Testing the largest local energy for a Morse-like well

(a) A particle on the line has H = −d²/dx² + V with V = 4e^(−4x) − 6e^(−x) (ħ²/2m = 1). E₀ is its lowest energy. Put y = e^(−x) > 0, so that y′ = −y and V = 4y⁴ − 6y. Let φ > 0 have −φ′/φ = W, where W = −2y² − 3/2. Prove or refute the claim E₀ ≤ sup Hφ/φ.
(b) As in (a), with V = 4e^(−4x) − 10e^(−x) (which becomes 4y⁴ − 10y) and W = −2y² − 2.

Bounds are rounded outwards (lower ones down, upper ones up). Gaps and percentages come from the rounded numbers as printed.

(a) The local energy is U = Hφ/φ = V + W′ − W². Here
  W′ = 4y² and W² = 4y⁴ + 6y² + 9/4
  U = −2y² − 6y − 9/4
  −9/4 − U = 2y² + 6y ≥ 0
so sup U ≤ −9/4 = −2.25. That would bound E₀ if φ were a trial state, but it is not normalizable.

The other half of Barta's inequality, E₀ ≥ inf U, holds for any other W too, and needs no decay. With W = by + a, U = 4y⁴ − b²y² − (2ab + b + 6)y − a², and inf U is largest near a = 1.30 and b = −2.50. For W = 4/3 − 8y/3,
  W′ = 8y/3 and W² = 64y²/9 − 64y/9 + 16/9
  U = 4y⁴ − 64y²/9 + 34y/9 − 16/9
  U + 16/9 = 4y⁴ − 64y²/9 + 34y/9 = 4y²(y − 2/3)² + (16/3)y(y − 5/6)² + 2y/27 ≥ 0
so E₀ ≥ −16/9 > −1.78. That exceeds −9/4, so the claim is false.

Upper bound. Take ψ = χ = y^(3/2) e^(−7y/2), so that ψ′/χ = 7y/2 − 3/2. Averaging over the normalized χ², ⟨yⁿ⁺¹⟩/⟨yⁿ⟩ = (n + 3)/7, so ⟨y⟩ = 3/7, ⟨y²⟩ = 12/49 and ⟨y⁴⟩ = 360/2401. Then
  kinetic = ⟨49y²/4 − 21y/2 + 9/4⟩ = 3 − 9/2 + 9/4 = 3/4
  potential = ⟨4y⁴ − 6y⟩ = 1440/2401 − 18/7 = −4734/2401
and E₀ ≤ 3/4 − 4734/2401 = −11733/9604 < −1.22.

So −1.78 ≤ E₀ ≤ −1.22, a gap of 45% of the binding energy. Numerically (uncertified) E₀ ≈ −1.251. On the same scale the lower bound misses it by 42%, and the upper by 2.5%.

(b) Here
  W′ = 4y² and W² = 4y⁴ + 8y² + 4
  U = −4y² − 10y − 4
  −4 − U = 4y² + 10y ≥ 0
so sup U ≤ −4. That would bound E₀ if φ were a trial state, but it is not normalizable.

With W = ky² + by + a, U = (4 − k²)y⁴ − 2bky³ − (2ak + b² + 2k)y² − (2ab + b + 10)y − a², and inf U is largest near a = 1.75, b = −1.70 and k = −1.51. For W = −3y²/2 − 17y/10 + 7/4,
  W′ = 3y² + 17y/10 and W² = 9y⁴/4 + 51y³/10 − 59y²/25 − 119y/20 + 49/16
  U = 7y⁴/4 − 51y³/10 + 134y²/25 − 47y/20 − 49/16
  U + 55/16 = (y − 1)²[(7/4)(y − 16/35)² + 13/1400] + 7y²/200 ≥ 0
so E₀ ≥ −55/16 > −3.438. That exceeds −4, so the claim is false.

Upper bound. Take ψ = χ = y^(5/2) e^(−4y), so that ψ′/χ = 4y − 5/2. Averaging over the normalized χ², ⟨yⁿ⁺¹⟩/⟨yⁿ⟩ = (n + 5)/8, so ⟨y⟩ = 5/8, ⟨y²⟩ = 15/32 and ⟨y⁴⟩ = 105/256. Then
  kinetic = ⟨16y² − 20y + 25/4⟩ = 15/2 − 25/2 + 25/4 = 5/4
  potential = ⟨4y⁴ − 10y⟩ = 105/64 − 25/4 = −295/64
and E₀ ≤ 5/4 − 295/64 = −215/64 < −3.359.

So −3.438 ≤ E₀ ≤ −3.359, a gap of 2.6% of the zero-point energy (3.02). Numerically (uncertified) E₀ ≈ −3.3962. On the same scale the lower bound misses it by 1.4%, and the upper by 1.2%.